How many s, p, d, f and g electrons does W⁹⁺ have?

The tungsten ion W⁹⁺ has 65 electrons and a fixed nucleus, with H = Σᵢ(−½∇ᵢ² − 74/rᵢ) + W (continuum, nonrelativistic, atomic units), where W sums 1/rᵢⱼ over 2080 pairs. Let n count the electrons with orbital angular momentum l. Bound ⟨n⟩ in an exact ground state, of energy E.

Bounds are rounded outwards (lower ones down, upper ones up). The gap and percentages come from the printed numbers.

The Hartree–Fock determinant [Kr] 4d¹⁰ 4f¹⁴ 5s² 5p³ ⁴S° gives E ≤ −15265. So for any number t, a lower bound L on H + tn gives, in the ground state, t⟨n⟩ ≥ L − E ≥ L + 15265. Smearing the 65 electrons to Gaussians of width s lowers their repulsion, and their difference from a screening charge (charges q shaped like exp(−r²/a²)) has a positive Coulomb energy. Dropping that square gives Onsager's inequality W ≥ Σᵢu(rᵢ) − D, with u(r) = maxₛ[Σq erf(r/√(a² + s²))/r − 1/(√(2π)s)] and D = ΣΣqq′/√(π(a² + a′²)). That leaves independent electrons, whose lowest levels we add up. At t = 0, (q, a) = (2.2, 0.022), (8.4, 0.071), (18.9, 0.19), (34.3, 0.51) gives D ≤ 5705.85 (the unrounded sum of self-energies near 87.8, 396, 750, 920 and cross terms near 281, 245, 167, 883, 631, 1344). At a few radii, with one term for each Gaussian and the smeared electron's self-energy last, adding the terms as rounded:

r | best s | u(r) | screened charge 74 − ru
0.01 | 0.014 | 91 + 130 + 112 + 76 − 28 = 381 | 70.2
0.03 | 0.019 | 63 + 122 + 111 + 76 − 21 = 351 | 63.5
0.1 | 0.039 | 22.0 + 77.2 + 100.9 + 74.7 − 10.2 = 264.6 | 47.5
0.3 | 0.092 | 7.3 + 28.0 + 60.2 + 67.1 − 4.3 = 158.3 | 26.5
1 | 0.32 | 2.20 + 8.40 + 18.90 + 33.65 − 1.25 = 61.90 | 12.1
3 | 1.3 | 0.73 + 2.80 + 6.29 + 11.41 − 0.31 = 20.92 | 11.2

Lower bounds on the filled levels of −½∇² − 74/r + u are 1s² −2373.10, 2s² −399.30, 2p⁶ −384.61, 3s² −97.02, 3p⁶ −89.92, 3d¹⁰ −76.32, 4s² −24.87, 4p⁶ −21.80, 4d¹⁰ −16.08, 4f¹⁴ −8.45, 5s² −8.42, 5p³ −7.40, so E ≥ −9847.90 − 5705.85 ≥ −15554. That gap, 289 or 1.9% of the upper bound's size, gets divided by t, so t can't be small, while a large t distorts the atom.

The term tn shifts every level of one l by t, so t > 0 bounds the count from below and t < 0 from above. Each time the screening is refitted and the levels are refilled. An l that the determinant leaves empty is only lowered. The table has the best t tried from a round series, and, if that gives information, a smaller and a larger one.

l | t | L | count
s | 150 | −14727 | ≥ 3.5
s | 300 | −14127 | ≥ 3.7
s | 700 | −13117 | ≥ 3.0
s | −15 | −15765 | ≤ 33.4
s | −30 | −16124 | ≤ 28.7
s | −70 | −17526 | ≤ 32.3
p | 50 | −14844 | ≥ 8.4
p | 100 | −14277 | ≥ 9.8
p | 200 | −13677 | ≥ 7.9
p | −15 | −15969 | ≤ 47.0
p | −30 | −16524 | ≤ 42.0
p | −70 | −18412 | ≤ 45.0
d | 30 | −15120 | ≥ 4.8
d | 70 | −14720 | ≥ 7.7
d | 150 | −14517 | ≥ 4.9
d | −15 | −16008 | ≤ 49.6
d | −30 | −16594 | ≤ 44.3
d | −70 | −18442 | ≤ 45.4
f | 3000 | −15480 | ≥ −0.1 (no information)
f | −15 | −15823 | ≤ 37.2
f | −30 | −16261 | ≤ 33.2
f | −70 | −17734 | ≤ 35.3
g | −15 | −15652 | ≤ 25.8
g | −30 | −15961 | ≤ 23.2
g | −70 | −17363 | ≤ 30.0

With the s levels raised by 300, (q, a) = (3.4, 0.028), (13.5, 0.1), (28.9, 0.32), (18.8, 0.76) gives D ≤ 5487.49 and, per electron, the lower bounds 1s² −2081.62, 2p⁶ −391.01, 2s² −105.48, 3p⁶ −94.51, 3d¹⁰ −81.13, 4p⁶ −24.05, 4d¹⁰ −18.30, 4f¹⁴ −10.62, 5p⁶ −7.79, 5d³ −5.87, so H + tn ≥ −8638.95 − 5487.49 ≥ −14127. Compared with t = 0, the filling has 3 more in 5p and 3 more in 5d, with 2 fewer in 3s, 2 fewer in 4s and 2 fewer in 5s. Hence the s count is ≥ (−14127 + 15265)/300 ≥ 3.7.

With the p levels lowered by 30, (q, a) = (4.4, 0.031), (17.3, 0.12), (23.8, 0.37), (18.5, 1.7) gives D ≤ 4692.39 and, per electron, the lower bounds 1s² −2392.61, 2p⁶ −434.90, 2s² −419.94, 3p⁶ −140.57, 3s² −117.72, 3d¹⁰ −97.06, 4p⁶ −68.02, 5p⁶ −45.79, 4s² −41.14, 6p⁶ −37.30, 7p⁶ −33.81, 8p⁶ −32.34, 4d⁵ −32.33, so H + tn ≥ −11831.45 − 4692.39 ≥ −16524. Compared with t = 0, the filling has 3 more in 5p, 6 more in 6p, 6 more in 7p and 6 more in 8p, with 5 fewer in 4d, 14 fewer in 4f and 2 fewer in 5s. Hence the p count is ≤ (−16524 + 15265)/(−30) ≤ 42.0.

With the d levels lowered by 30, (q, a) = (3.8, 0.029), (16.2, 0.11), (24.7, 0.34), (19.8, 1.2) gives D ≤ 4994.66 and, per electron, the lower bounds 1s² −2386.72, 2s² −413.23, 2p⁶ −398.31, 3d¹⁰ −120.86, 3s² −111.73, 3p⁶ −104.57, 4d¹⁰ −57.22, 5d¹⁰ −39.78, 4s² −36.09, 6d¹⁰ −34.30, 4p⁵ −32.97, so H + tn ≥ −11599.27 − 4994.66 ≥ −16594. Compared with t = 0, the filling has 10 more in 5d and 10 more in 6d, with 1 fewer in 4p, 14 fewer in 4f, 2 fewer in 5s and 3 fewer in 5p. Hence the d count is ≤ (−16594 + 15265)/(−30) ≤ 44.3.

Taking the best rows, and that each count lies between 0 and 65:

l | determinant | certified
s | 2 + 2 + 2 + 2 + 2 | 3.7 to 28.7
p | 6 + 6 + 6 + 3 | 9.8 to 42.0
d | 10 + 10 | 7.7 to 44.3
f | 14 | 0.0 to 33.2
g | 0 | 0.0 to 23.2

The lower bounds account for 21.2 of the 65 electrons, or 33%. The table shows a positive mean count for s, p and d, and leaves that open for f and g.